Casimir bounds for spins 5/2 on a centred wheel with 12 spokes

All 13 sites have spin s = 5/2. H = Σ J Sᵢ·Sⱼ over 24 bonds:
J = 1 on the path 1–2–…–13, 1–12, 1–13, 2–13, 3–13, 4–13, 5–13, 6–13, 7–13, 8–13, 9–13, 10–13, 11–13
Bound E₀, the lowest of its 1.3×10¹⁰ energies, by splitting H into solvable pieces.

Bounds are rounded outwards (lower ones down, upper ones up). Gaps, the slack and its shares come from the printed numbers.

If H is a sum of pieces, E₀ is at least the sum of their lowest eigenvalues. S(A) sums the spins on the sites A, so S(A)² = Σ s(s+1) + 2Σ Sᵢ·Sⱼ. Two such spins of sizes a and b, coupled to c (written a ⊗ b → c), have S(A)·S(B) = [c(c+1) − a(a+1) − b(b+1)]/2. Images are under the 24 symmetries generated by (2 12)(3 11)(4 10)(5 9)(6 8) and (1 2 3 4 5 6 7 8 9 10 11 12).

Minimizing each bond, E₀ ≥ −24×(5/2)×(5/2 + 1) = −210. That would need S₁₃·S(1…12) = −12×8.75 = −105, below its minimum −77.5.

A star is a site with some of its neighbours. A linear program shares the couplings among stars:
  0.5 S₁₃·S(1…12) ≥ −0.5×(5/2)×(30 + 1) = −38.75
  0.5 S₁·S(2,12,13) ≥ −0.5×(5/2)×(15/2 + 1) = −10.625 [12 images]
Pairs in several pieces get their full J: 2×0.5 = 1 on 1–2, 1–13 (and pairs equivalent by symmetry). So E₀ ≥ −38.75 − 12×10.625 = −166.25. No weights do better: ⟨Sᵢ·Sⱼ⟩ = −355/48 on 1–2, 1–12, 2–3, 3–4, 4–5, 5–6, 6–7, 7–8, 8–9, 9–10, 10–11, 11–12; −155/24 on 1–13, 2–13, 3–13, 4–13, 5–13, 6–13, 7–13, 8–13, 9–13, 10–13, 11–13, 12–13 obeys all such inequalities at this energy. But it makes S(1,2,13)² = 26.25 + 2×(−355/48 − 2×155/24) = −14.375, below its minimum 0.75.

Adding triangles:
  0.25 S₁·S(2,12) ≥ −0.25×(5/2)×(5 + 1) = −3.75 [12 images]
  0.25 S(1,2,13)² ≥ 0.25×(1/2)×(3/2) = 0.1875 [12 images]
Pairs in several pieces get their full J: 0.5 + 2×0.25 = 1 on 1–2; 2×0.5 = 1 on 1–13 (and pairs equivalent by symmetry). Subtract the squares' s(s+1) terms, 9×8.75 = 78.75. So E₀ ≥ −12×3.75 + 12×0.1875 − 78.75 = −121.5. Bicliques such as S(1,3)·S(2,13) gain nothing.

S(A)², S(B)² and S(A)·S(B) commute, so mixed pieces are solvable too, bonded or not:
  0.48 S₁·S(2,12,13) + 0.11 S(2,12,13)² is least at 5/2 ⊗ 9/2 → 2: 0.48×(−13.75) + 0.11×24.75 = −3.8775 [12 images]
  0.02 S(1,3)·S(2,13) − 0.11 S(1,3)² + 0.02 S(2,13)² is least at 5 ⊗ 3 → 2: 0.02×(−18) − 0.11×30 + 0.02×12 = −3.42 [12 images]
Pairs in several pieces get their full J: 2×0.48 + 2×0.02 = 1 on 1–2; 0.22 − 0.22 = 0 on 1–3; 0.48 + 2×0.22 + 0.04 + 2×0.02 = 1 on 1–13 (and pairs equivalent by symmetry). Subtract the squares' s(s+1) terms, 1.8×8.75 = 15.75. So E₀ ≥ −12×3.8775 − 12×3.42 − 15.75 = −103.32.

Any state's mean energy bounds E₀ from above. A collinear state with 2, 4, 6, 8, 10, 12 down frustrates 1–13, 3–13, 5–13, 7–13, 9–13, 11–13 and gives −18×6.25 + 6×6.25 = −75. In a coupled state Sᵢ acts as gᵢS(A) (projection theorem), with g = 1 at first. Joining A to B adds the energy K times the product S(A)·S(B), where K = Σ J gᵢgⱼ over the bonds between them:
  Align S(1,3,5,7,9,11) to 15: g = 1/6.
  Align S(2,4,6,8,10,12) to 15: g = 1/6.
  S(1,3,5,7,9,11) with S(2,4,6,8,10,12), 15 ⊗ 15 → 7: product (56 − 240 − 240)/2 = −212, K = 12×1×(1/6)×(1/6) = 1/3, energy −212/3; g scales by 1/2 and 1/2.
  S(1…12) with S₁₃, 7 ⊗ 5/2 → 9/2: product (24.75 − 56 − 8.75)/2 = −20, K = 12×1×(1/12) = 1, energy −20.
So E₀ ≤ −212/3 − 20 = −272/3, with S = 9/2.

method | certified E₀ | relative gap to −96.318
24 bonds | ≥ −210.000 | 118%
+ 4131 stars | ≥ −166.250 | 73%
+ 12 triangles | ≥ −121.500 | 26%
+ 12 bicliques | ≥ −121.500 | 26%
24 pieces as above | ≥ −103.320 | 7.3%
best mixed pieces found on pairs, ≤ 6 connected sites, stars or bicliques (0.1 s) | ≥ −103.150 | 7.1%
SDP, ⟨O†O⟩ ≥ 0 for O linear in the spins (7 moments, <0.1 s) | ≥ −118.126 | 23%
SDP, O quadratic (170 moments, 0.1 s) | ≥ −97.177 | 0.89%
collinear | ≤ −75.000 | 22%
coupled | ≤ −90.666 | 5.9%
matrix-product state (80 multiplets kept, S = 7/2, 6 s) | ≤ −96.318 | 0

Uncertified ⟨Sᵢ·Sⱼ⟩, averaged over images, in the matrix-product state (coupled state in brackets): −6.57 (−5.89) on 1–2, −1.46 (−1.67) on 1–13. The last split's slack, −96.318 + 103.32 = 7.002, divides among its pieces by how far their means in that state (from unrounded correlations) exceed their minima:
piece | mean | minimum | share with images
0.48 S₁·S(2,12,13) + 0.11 S(2,12,13)² | −3.492 | −3.8775 | 66%
0.02 S(1,3)·S(2,13) − 0.11 S(1,3)² + 0.02 S(2,13)² | −3.222 | −3.42 | 34%